Ground-state bootstrap of two planar rotors with chiral coupling

The angles φⱼ have period 2π, and nⱼ = −i ∂/∂φⱼ has no cut-off. H = n₁² + 0.5n₂² + V, with
  V = 4 cos φ₁ + 4 cos φ₂ + 2 sin(φ₁ − φ₂).
Bound the ground energy E₀ on both sides.

Bounds are rounded outwards (lower ones down, upper ones up). Gaps and growth factors come from the printed numbers.

For an angle θ, write i[H, θ] = 2κm with [θ, m] = i, and V′ = i[m, V]. The stationarity of m sin tθ is the recursion 2κt⟨m cos tθ m⟩ = ⟨V′ sin tθ⟩ − ½κt³⟨cos tθ⟩. For instance, at t = 1:
  θ = φ₁: κ = 1, m = n₁, V′ = −4 sin φ₁ + 2 cos(φ₁ − φ₂)
    ⟨m cos θ m⟩ = −1 − 0.25⟨cos φ₁⟩ + 0.5⟨sin φ₂⟩ + ⟨cos 2φ₁⟩ + 0.5⟨sin(2φ₁ − φ₂)⟩
  θ = φ₁ − φ₂: κ = 1.5, m = (2n₁ − n₂)/3, V′ = (−8 sin φ₁ + 4 sin φ₂ + 6 cos(φ₁ − φ₂))/3
    ⟨m cos θ m⟩ = (−8⟨cos φ₁⟩ − 16⟨cos φ₂⟩ − 9⟨cos(φ₁ − φ₂)⟩ + 16⟨cos(2φ₁ − φ₂)⟩ + 8⟨cos(φ₁ − 2φ₂)⟩ + 12⟨sin(2φ₁ − 2φ₂)⟩)/36
  θ = φ₂: κ = 0.5, m = n₂, V′ = −4 sin φ₂ − 2 cos(φ₁ − φ₂)
    ⟨m cos θ m⟩ = −2 − ⟨sin φ₁⟩ − 0.25⟨cos φ₂⟩ + 2⟨cos 2φ₂⟩ + ⟨sin(φ₁ − 2φ₂)⟩

For a real periodic F, H is the local energy ε = (H exp F)/exp F plus a positive form in the operators ∂ⱼ − ∂ⱼF. Take
  F = −cos φ₁ − 1.4 cos φ₂ − 0.5 sin(φ₁ − φ₂)
  ∂₁F = sin φ₁ − 0.5 cos(φ₁ − φ₂)
  ∂₂F = 1.4 sin φ₂ + 0.5 cos(φ₁ − φ₂)
  ε = −1.1775 + 3 cos φ₁ − 0.35 sin φ₁ + 3.3 cos φ₂ + 0.5 sin φ₂ + 0.5 cos 2φ₁ + 1.25 sin(φ₁ − φ₂) + 0.49 cos 2φ₂ + 0.5 sin(2φ₁ − φ₂) + 0.35 sin(φ₁ − 2φ₂) − 0.1875 cos(2φ₁ − 2φ₂)
A sum of squares proves ε ≥ −6.76, so E₀ ≥ −6.76. With more harmonics,
  F = −1.47 cos φ₁ − 1.78 cos φ₂ − 0.33 sin φ₂ − 0.1 cos 2φ₁ − 0.37 sin(φ₁ − φ₂) − 0.01 sin(2φ₁ − φ₂)
  ε = −2.022675 + 2.2878 cos φ₁ − 0.3293 sin φ₁ + 3.11 cos φ₂ + 0.3829 sin φ₂ + 0.6821 cos 2φ₁ − 0.0089 sin 2φ₁ + 0.074 sin(φ₁ + φ₂) + 1.4156 sin(φ₁ − φ₂) + 0.764875 cos 2φ₂ + 0.2937 sin 2φ₂ + 0.294 cos 3φ₁ + 0.4989 sin(2φ₁ − φ₂) + 0.06105 cos(φ₁ − 2φ₂) + 0.3293 sin(φ₁ − 2φ₂) + 0.02 cos 4φ₁ + 0.1034 sin(3φ₁ − φ₂) − 0.101025 cos(2φ₁ − 2φ₂) + 0.0089 sin(2φ₁ − 2φ₂) + 0.004 sin(4φ₁ − φ₂) − 0.00925 cos(3φ₁ − 2φ₂) − 0.000225 cos(4φ₁ − 2φ₂)
Now ε ≥ −6.57, so E₀ ≥ −6.57.

At level L, an operator O combines products of up to L of V's exponentials, and of up to L − 1 with one nⱼ. Every state has ⟨O†O⟩ ≥ 0, and the ground state is stationary and has ⟨O†[H, O]⟩ ≥ 0 too. The least and greatest ⟨H⟩ that they allow bound E₀, by exactly checked semidefinite duals. The gap is from the lower bound to the best trial energy, relative to the zero-point energy, E₀ − min V ≈ 2.57.

L | operators | lower, from ⟨O†O⟩ alone | lower | upper | gap | seconds
1 | 9 | −6.41 | −6.39 | none | 0.061 | 0.08
2 | 33 | −6.2399 | −6.2347 | −5.96 | 4.7×10⁻⁴ | 1

Trial states give E₀ ≤ −6.213 (a product state) and E₀ ≤ −6.2335 (all |nⱼ| ≤ 15). With constraints left out at level 2:

restriction | lower | distance from the best trial energy grows by
no exponential multiplies an nⱼ | −6.257 | ×20
no product of two exponentials | −6.2423 | ×7.3
no new operator uses φ₁ | −6.2397 | ×5.2
no new operator uses φ₁ − φ₂ | −6.2356 | ×1.8
no new operator uses φ₂ | −6.2385 | ×4.2

The constraints bound other means too. The last two columns are uncertified.

mean of | certified at level 2, with ⟨H⟩ ≤ the trial energy | an optimum of ⟨O†O⟩ ≥ 0 at level 1 | product state
sin(φ₁ − φ₂) | [−0.49364, −0.49294] | −0.50 | −0.47
cos φ₁ | [−0.7842, −0.7830] | −0.78 | −0.79
cos φ₂ | [−0.83380, −0.83319] | −0.83 | −0.84
n₁² | [0.7074, 0.7129] | 0.60 | 0.71
n₁n₂ | [−0.0989, −0.0978] | −0.090 | 0 within 10⁻⁴
cos(φ₁ − φ₂) | [0.58379, 0.58467] | 0.59 | 0.58
n₂² | [1.0220, 1.0251] | 0.91 | 1.03

The harmonic approximation min V + ½Σω, with min V ≈ −8.807 and ω ≈ 2.11, 3.29, gives −6.107, which is provably too high.